At which order in the interaction does each density-matrix bound fail? H₂CCHBO, (6e, 6o)

The model geometry is planar Cs, with these bond lengths in Å: B–O 1.21; B–C1 1.53; C1–C2 1.34; C1–H1 1.09; C2–H2 1.09; C2–H3 1.09. Angles: O–B–C1 180°, B–C1–C2 122°, H1–C1–C2 119°, H2–C2–C1 122°, H3–C2–C1 122°. Dihedral: B–C1–C2–H2 0°. H is the Coulomb Hamiltonian of 6 electrons in the 6 active orbitals of a ¹A′ CASSCF/cc-pVDZ solution, with 11 inner orbitals (11 a′) kept full. The orbitals listed are the canonical Hartree–Fock orbitals of this H. This finite model is defined by its integrals in double precision, and its lower bounds say nothing about the continuum.

Orbitals (Cs labels; main atomic weights):
1 (a″): π(B–O); O 2p 66%, B 2p 26%
2 (a′): in-plane π(B–O); O 2p 76%, B 2p 23%
3 (a″): π(C1–C2); C1 2p 46%, C2 2p 42%
4 (a″): π*(C1–C2); C2 2p 53%, C1 2p 37%
5 (a′): in-plane π*(B–O); B 2p 65%, O 2p 21%, non-valence 13%
6 (a″): π*(B–O, B–C1); B 2p 57%, O 2p 17%, non-valence 15%

The determinant Φ with occupations |222000⟩ lies at −177.0750 hartree. E is H's lowest singlet eigenvalue, in millihartree (mEh) from there, and −E will be called the correlation energy. Now let F be Φ's Fock operator and H(λ) = F + λ(H − F), with integrals again in double precision. E(λ) is its lowest singlet eigenvalue minus ⟨Φ|H(λ)|Φ⟩. How do the lower bounds on E(λ)/λ² depend on λ?

Energy bounds are rounded outwards (lower ones down, upper ones up). The gaps and percentages that follow come from the printed numbers.

⟨H⟩ is linear in the one- and two-electron density matrices (the moments), so its minimum under conditions that every state obeys is a lower bound, here certified in interval arithmetic. The minimizing moments are called the optimum. With annihilators a, occupations n = a†a and their total N, ⟨B†B⟩ ≥ 0 for any linear combination B of monomials aa (D), a†a† (Q) or a†a (G). For aaa (T1) or a†aa (T2), the three-electron terms cancel in ⟨B†B + BB†⟩ ≥ 0. The moments are spin-invariant, and obey the sum rules ⟨X(N − 6)⟩ = ⟨XS_z⟩ = 0 for X = 1 or a†a.

The orbital energies are −506, −495, −410, 168, 489, 552 mEh. As λ → 0, E/λ² tends to the MP2 energy. In it, moving electrons i,j → a,b gives −c(x² + y² − xy)/Δ, with the repulsion integrals x = (i,a|j,b) and y = (i,b|j,a), the rise Δ in orbital energies, and c = 1, 2 or 4 orderings of the indices. The largest terms are:
1,2 → 5,6: (1,5|2,6) = 14 and (1,6|2,5) = 118, so −4×(14² + 118² − 14×118)/2042 = −24.4
2,2 → 5,5: (2,5|2,5) = 166, so −166²/1968 = −14.0
3,3 → 4,4: (3,4|3,4) = 116, so −116²/1156 = −11.6
1,1 → 6,6: (1,6|1,6) = 132, so −132²/2116 = −8.2
2,3 → 5,6: (2,5|3,6) = 47 and (2,6|3,5) = 4, so −4×(47² + 4² − 47×4)/1946 = −4.2
1,2 → 4,5: (1,4|2,5) = 43 and (1,5|2,4) = 4, so −4×(43² + 4² − 43×4)/1658 = −4.1
1,1 → 4,6: (1,4|1,6) = 42, so −2×42²/1732 = −2.0
From unrounded integrals, all terms add up to −75.37 (uncertified).

Bounds on E/λ², from above by the numerically exact full-CI state Ψ, with each gap as a share of that correlation energy. Pauli caps each spin orbital at one electron, and – was not solved.
λ | weight of Φ | upper | D+Pauli | DQ | DG | DQG | DQG+T1 | DQG+T1+T2
1/32 | 0.99996 | −75.8244 | −24546 (32272%) | −296 (290%) | −77.125 (1.7%) | −76.096 (0.36%) | −75.8356 (0.015%) | –
1/16 | 0.99983 | −76.2902 | −12808 (16689%) | −293 (284%) | −77.615 (1.7%) | −76.571 (0.37%) | −76.3049 (0.019%) | –
1/8 | 0.9993 | −77.2526 | −6927 (8867%) | −287 (272%) | −78.633 (1.8%) | −77.563 (0.40%) | −77.2823 (0.038%) | −77.2536 (0.0013%)
1/4 | 0.9970 | −79.3136 | −3989 (4929%) | −275.8 (248%) | −80.844 (1.9%) | −79.724 (0.52%) | −79.4050 (0.12%) | −79.3209 (0.0092%)
1/2 | 0.9859 | −84.1014 | −2565 (2950%) | −267.7 (218%) | −86.094 (2.4%) | −84.882 (0.93%) | −84.450 (0.41%) | −84.1579 (0.067%)
1 | 0.917 | −97.906 | −2154 (2100%) | −334 (241%) | −101.68 (3.9%) | −100.34 (2.5%) | −99.351 (1.5%) | −98.366 (0.47%)
2 | 0.168 | −163.22 | −1449 (788%) | −664 (307%) | −177.51 (8.8%) | −173.52 (6.3%) | −169.04 (3.6%) | −167.20 (2.4%)
−1/2 | 0.9911 | −69.1730 | −3389 (4799%) | −370 (435%) | −70.538 (2.0%) | −69.788 (0.89%) | −69.456 (0.41%) | −69.1853 (0.018%)
−1 | 0.969 | −64.5111 | −2580 (3899%) | −489 (658%) | −66.490 (3.1%) | −65.927 (2.2%) | −65.485 (1.5%) | −64.5839 (0.11%)
seconds at λ = 1 | – | – | 0.04 | 0.05 | 0.08 | 0.1 | 0.2 | 0.8

If a gap in E goes as λᵖ, then doubling λ multiplies the gap in E/λ² by 2ᵖ⁻².
conditions | λ | p
D+Pauli | 1/32 to 1/16 | 2 + log₂(12731.7098/24470.1756) = 1.1
DQ | 1/32 to 1/16 | 2 + log₂(216.7098/220.1756) = 2.0
DG | 1/32 to 1/16 | 2 + log₂(1.3248/1.3006) = 2.0
DQG | 1/32 to 1/16 | 2 + log₂(0.2808/0.2716) = 2.0
DQG+T1 | 1/32 to 1/16 | 2 + log₂(0.0147/0.0112) = 2.4
DQG+T1+T2 | 1/4 to 1/2 | 2 + log₂(0.0565/0.0073) = 5.0
To judge by these couplings: D+Pauli fails already at first order; DQ, DG and DQG get the second-order (MP2) term wrong; DQG+T1+T2 has an error that falls much faster than λ²; the order is not clear for DQG+T1.

An eigenvalue is the least value of a condition's mean square over B with coefficients of norm 1. These are uncertified, like the moments below (– if above −10⁻⁵).
λ | 1/8 | 1/4 | 1/2 | 1 | 2 | −1/2 | −1
G at the DQ optimum | −0.012 | −0.046 | −0.22 | −1.0 | −1.7 | −0.24 | −1.0
T1 at the DQG optimum | −0.00002 | −0.00007 | −0.00043 | −0.0038 | −0.089 | −0.00027 | −0.0017
T2 at the DQG optimum | −0.00002 | −0.00011 | −0.00068 | −0.0064 | −0.13 | −0.00039 | −0.0023

At λ = 1/4, the DQ optimum violates G, for example on orbitals 3 [π(C1–C2)] and 4 [π*(C1–C2)]. Take B₁ = a†₄↓a₃↓ and B₂ = a†₃↑a₄↑.
rounded mean of | Ψ | DQ
B₁†B₁ = n₃↓(1−n₄↓) = n₃↓ − n₃↓n₄↓ | 0.999 | 0.993
B₂†B₂ = (1−n₃↑)n₄↑ = n₄↑ − n₃↑n₄↑ | 0.001 | −0.001
B₁†B₂ = a†₃↓a₄↓a†₃↑a₄↑ = a†₃↑a†₃↓a₄↓a₄↑ | −0.029 | −0.064
The last column's −0.001 for B₂ is already impossible, and the cross term makes it worse. For B = B₁ + 10B₂, ⟨B†B⟩ = 0.993 − 100×0.001 − 20×0.064 = −0.387, against 0.519 in Ψ.

At λ = 1/4, the DQG optimum violates T1, for example on orbitals 1 [π(B–O)], 2 [in-plane π(B–O)] and 5 [in-plane π*(B–O)]. For B = a₅↑a₂↑a₁↑ (braces are anticommutators), {B†, B} = n₁↑n₂↑n₅↑ + (1−n₁↑)(1−n₂↑)(1−n₅↑) = 1 − n₁↑ − n₂↑ − n₅↑ + n₁↑n₂↑ + n₁↑n₅↑ + n₂↑n₅↑ has the rounded mean 0.00000 in Ψ, but −0.00003 in that optimum.

At λ = 2, the DQ optimum violates G, for example on orbitals 2 [in-plane π(B–O)], 3 [π(C1–C2)] and 6 [π*(B–O, B–C1)]. Take B₁ = a†₂↑a₆↓ and B₂ = a†₂↑a₃↓.
rounded mean of | Ψ | DQ
B₁†B₁ = (1−n₂↑)n₆↓ = n₆↓ − n₂↑n₆↓ | 0.058 | −0.060
B₂†B₂ = (1−n₂↑)n₃↓ = n₃↓ − n₂↑n₃↓ | 0.087 | −0.069
B₁†B₂ = (1 − n₂↑)a†₆↓a₃↓ | 0.012 | 0.282
The last column's −0.069 for B₂ is already impossible, and the cross term makes it worse. For B = B₁ − B₂, ⟨B†B⟩ = −0.060 − 0.069 − 2×0.282 = −0.693, against 0.121 in Ψ.

At λ = 2, the DQG optimum violates T1, for example on orbitals 1 [π(B–O)], 3 [π(C1–C2)], 4 [π*(C1–C2)] and 6 [π*(B–O, B–C1)]. Take B₁ = a₆↑a₃↑a₁↑ and B₂ = a₆↑a₄↑a₁↑.
rounded mean of | Ψ | DQG
{B₁†, B₁} = n₁↑n₃↑n₆↑ + (1−n₁↑)(1−n₃↑)(1−n₆↑) = 1 − n₁↑ − n₃↑ − n₆↑ + n₁↑n₃↑ + n₁↑n₆↑ + n₃↑n₆↑ | 0.017 | 0.017
{B₂†, B₂} = n₁↑n₄↑n₆↑ + (1−n₁↑)(1−n₄↑)(1−n₆↑) | 0.018 | −0.005
{B₁†, B₂} = [n₁↑n₆↑ − (1−n₁↑)(1−n₆↑)]a†₃↑a₄↑ = −(1 − n₁↑ − n₆↑)a†₃↑a₄↑ | −0.003 | −0.026
The last column's −0.005 for B₂ is already impossible, and the cross term makes it worse. For B = B₁ + B₂, ⟨B†B + BB†⟩ = 0.017 − 0.005 − 2×0.026 = −0.040, against 0.029 in Ψ.

At λ = −1, the DG optimum violates Q, for example on orbitals 1 [π(B–O)], 3 [π(C1–C2)], 4 [π*(C1–C2)] and 6 [π*(B–O, B–C1)]. Take B₁ = a†₆↑a†₆↓, B₂ = a†₁↑a†₁↓, B₃ = a†₃↑a†₄↓ and B₄ = a†₃↓a†₄↑.
rounded mean of | Ψ | DG
B₁†B₁ = (1−n₆↑)(1−n₆↓) = 1 − n₆↑ − n₆↓ + n₆↑n₆↓ | 0.9824 | 0.9827
B₂†B₂ = (1−n₁↑)(1−n₁↓) = 1 − n₁↑ − n₁↓ + n₁↑n₁↓ | 0.0043 | 0.0054
B₃†B₃ = (1−n₃↑)(1−n₄↓) = 1 − n₃↑ − n₄↓ + n₃↑n₄↓ | 0.0019 | 0.0016
B₄†B₄ = (1−n₃↓)(1−n₄↑) = 1 − n₃↓ − n₄↑ + n₃↓n₄↑ | 0.0019 | 0.0016
B₁†B₂ = a₆↓a₆↑a†₁↑a†₁↓ = a†₁↑a†₁↓a₆↓a₆↑ | 0.0523 | 0.0615
B₁†B₃ = a₆↓a₆↑a†₃↑a†₄↓ = a†₃↑a†₄↓a₆↓a₆↑ | −0.0004 | −0.0003
B₁†B₄ = a₆↓a₆↑a†₃↓a†₄↑ = a†₃↓a†₄↑a₆↓a₆↑ | 0.0004 | 0.0003
B₂†B₃ = a₁↓a₁↑a†₃↑a†₄↓ = a†₃↑a†₄↓a₁↓a₁↑ | 0.0004 | 0.0018
B₂†B₄ = a₁↓a₁↑a†₃↓a†₄↑ = a†₃↓a†₄↑a₁↓a₁↑ | −0.0004 | −0.0018
B₃†B₄ = a₄↓a₃↑a†₃↓a†₄↑ = a†₃↓a†₄↑a₄↓a₃↑ | 0.0000 | 0.0000
For B = B₁ − 12B₂ + 8B₃ − 8B₄, the last column gives ⟨B†B⟩ = 0.9827 + 144×0.0054 + 64×0.0016 + 64×0.0016 − 24×0.0615 − 16×0.0003 − 16×0.0003 − 192×0.0018 − 192×0.0018 − 128×0.0000 = −0.2117, against 0.4232 in Ψ.

The DQ gap is 63 times the DG gap with repulsion (λ = 1), and 215 times it with attraction (λ = −1).